Band minimum with Raman-type spin–orbit coupling, in a hexagonal lattice with plane group p3m1

A spin-½ particle in the infinite plane has H = p² + 0.8 p₁σy + 0.1 σz + V, where p₁ and p₂ are the components of −i∇ along ∇x and across it (on the side of ∇y), and

V = −0.8 C₁ − 0.3 C₂
C₁ = cos(2x − y) + cos(x − 2y) + cos(x + y)
C₂ = sin 2x − sin 2y − sin(2x − 2y)

The coordinates are the phases bᵢ·r of the cell's reciprocal basis, so ∇² = ∂x² + ∂x∂y + ∂y², with energies in units of ħ²b₁²/2m. Reciprocal vectors G = (h, j) have integer entries, and |G|² = h² + hj + j². Bound its least energy E₁ over all Bloch vectors. Γ is the point k = 0.

Bounds are rounded outwards (lower ones down, upper ones up), and squared distances are rounded up. Percentages come from the printed numbers.

Term by term V ≥ −(0.8×3 + 0.3×3) = −3.3, and subdividing the cell proves V ≥ v = −3.18. First bound E₀, the least energy of p² + V, whose eigenfunction is positive and so fully symmetric.

function | t = p² | mean square
f₁ = 1 | 0 | 1
f₂ = sin x − sin y − sin(x − y) | 1 | 3/2
f₃ = cos(2x − y) + cos(x − 2y) + cos(x + y) | 3 | 3/2
f₄ = sin 2x − sin 2y − sin(2x − 2y) | 4 | 3/2
f₅ = sin(3x − 2y) − sin(3x − y) + sin(2x − 3y) − sin(2x + y) − sin(x − 3y) + sin(x + 2y) | 7 | 3
f₆ = cos 3x + cos 3y + cos(3x − 3y) | 9 | 3/2
f₇ = cos(4x − 2y) + cos(2x − 4y) + cos(2x + 2y) | 12 | 3/2
f₈ = sin(4x − 3y) − sin(4x − y) + sin(3x − 4y) − sin(3x + y) − sin(x − 4y) + sin(x + 3y) | 13 | 3

C₁f₁ = f₃
C₂f₁ = f₄
Vf₁ = −0.8 f₃ − 0.3 f₄
C₁f₃ = (3/2) f₁ + f₃ + f₆ + (1/2) f₇
C₂f₃ = −f₂ + (1/2) f₅ − (1/2) f₈
Vf₃ = −1.2 f₁ + 0.3 f₂ − 0.8 f₃ − 0.15 f₅ − 0.8 f₆ − 0.4 f₇ + 0.15 f₈

Orthogonal to f₁ and f₃, p² + V ≥ t + v ≥ 1 − 3.18 = −2.18. So E = −2.204 is a lower bound if the Schur complement of p² + V − E on f₁ and f₃ is nonnegative. Each other function lowers that by at most the product of its couplings over t + v − E, which leaves [[a, b], [b, c]], with
a = 2.204 − 0.135/3.024 ≥ 2.1593
c = 6.606 − 0.135/0.024 − 0.0675/6.024 − 0.96/8.024 − 0.24/11.024 − 0.0675/12.024 ≥ 0.8227
b = −1.2
As a > 0 and ac ≥ b², E₀ ≥ −2.204. From above, f₁ + u f₃ has energy (−2.4 u + 3.3 u²)/(1 + 1.5 u²), and u = 0.31 gives E₀ ≤ −0.373. More functions give −0.5124 ≤ E₀ ≤ −0.5123.

Without V the least energy is min [p² − √(0.64 p² + 0.01)] = −0.175625, so E₁ ≥ −3.356. Multiplying the minimizing spinor plane wave by that eigenfunction gives E₁ ≤ E₀ − 0.175625 ≤ −0.687. Completing squares, H = (p₁ + 0.4σy)² + p₂² − 0.16 + 0.1σz + V. A gauge field, even a matrix one, can't bring the kinetic energy below that of the spinor's modulus, so this diamagnetic inequality gives E₁ ≥ E₀ − 0.16 − 0.1 ≥ −0.773. Or give a share s of p² to the spin terms and the rest to V, and add the two parts' least energies. These rows include the best of s = 0.1, 0.2, …, 0.9:

s | spin part ≥ | lattice part ≥ | E₁ ≥
0.1 | −1.602 | −0.599 | −2.201
0.3 | −0.539 | −0.829 | −1.368
0.5 | −0.328 | −1.139 | −1.467

V's symmetries that keep the two axes, with the spin turned to match and time reversed for each reflection, leave 1/2 of the zone, a quadrilateral with corners (2/3, −1/3), (1/3, 1/3), (1/3, −2/3) and (−1/3, 2/3). Keep 218 spinor waves, and use H ≥ p² − 0.8 |p| − 3.28 on the rest, with |p| ≥ |G| − max |k|, in a Schur complement at energy 0.4, to get a lower matrix. Cut the domain into cells, and let μ be the lower matrix's least eigenvalue at k, which is at most the lowest band there. For any point c, μ − |k − c|² is concave in k, so its least value at the corners bounds the whole cell. With rounded entries, eight triangles give E₁ ≥ −0.810:

corners | μ there | c | squared distance to c | least difference
(1/6, 1/6), (0, 0), (−1/3, 2/3) | −0.728, −0.723, −0.724 | (−0.16, 0.33) | 0.081, 0.082, 0.086 | −0.810
(1/6, 1/6), (0, 1/2), (−1/3, 2/3) | −0.728, −0.714, −0.724 | (−0.08, 0.41) | 0.061, 0.022, 0.066 | −0.790
(1/6, 1/6), (1/3, 1/3), (0, 1/2) | −0.728, −0.724, −0.714 | (0.19, 0.31) | 0.025, 0.025, 0.037 | −0.753
(1/2, −1/2), (1/3, −2/3), (0, 0) | −0.714, −0.724, −0.723 | (0.17, −0.33) | 0.082, 0.086, 0.082 | −0.810
(1/2, 0), (1/3, 1/3), (1/6, 1/6) | −0.741, −0.724, −0.728 | (0.36, 0.13) | 0.019, 0.037, 0.032 | −0.761
(2/3, −1/3), (0, 0), (1/6, 1/6) | −0.724, −0.723, −0.728 | (0.33, −0.16) | 0.086, 0.082, 0.081 | −0.810
(2/3, −1/3), (1/2, −1/2), (0, 0) | −0.724, −0.714, −0.723 | (0.33, −0.17) | 0.086, 0.082, 0.082 | −0.810
(2/3, −1/3), (1/2, 0), (1/6, 1/6) | −0.724, −0.741, −0.728 | (0.41, −0.08) | 0.066, 0.022, 0.061 | −0.790

Ritz's value at M = (1/2, 0) gives E₁ ≤ −0.740257. The slack is the distance to the best upper bound, as a share of E₀ − E₁ ≈ 0.228. Now bisect the worst cell repeatedly, each half keeping its parent's bound if that is better. Here the corner values and distances aren't rounded.

method | E₁ ≥ | slack | time
diamagnetic | −0.773 | 14% | –
sharing, s = 0.3 | −1.368 | 275% | –
two triangles | −1.057 | 139% | 91 ms
eight triangles | −0.807 | 29% | 0.6 s
30 triangles | −0.7483 | 3.5% | 2.2 s
120 triangles | −0.740288 | 0.014% | 9.3 s

So −0.740288 ≤ E₁ ≤ −0.740257. At Γ the band is at least −0.723, so the minimum isn't there. The spin terms gain between 1.29 and 1.30 times what they do without V. At other couplings:

spin–orbit terms times | E₀ − E₁ | without V | a near-best k
0.5 | [0.124, 0.125] | 0.100 | (0, 0)
1 | [0.227, 0.228] | 0.176 | (0.50, 0)
1.5 | [0.415, 0.416] | 0.367 | (0.50, 0)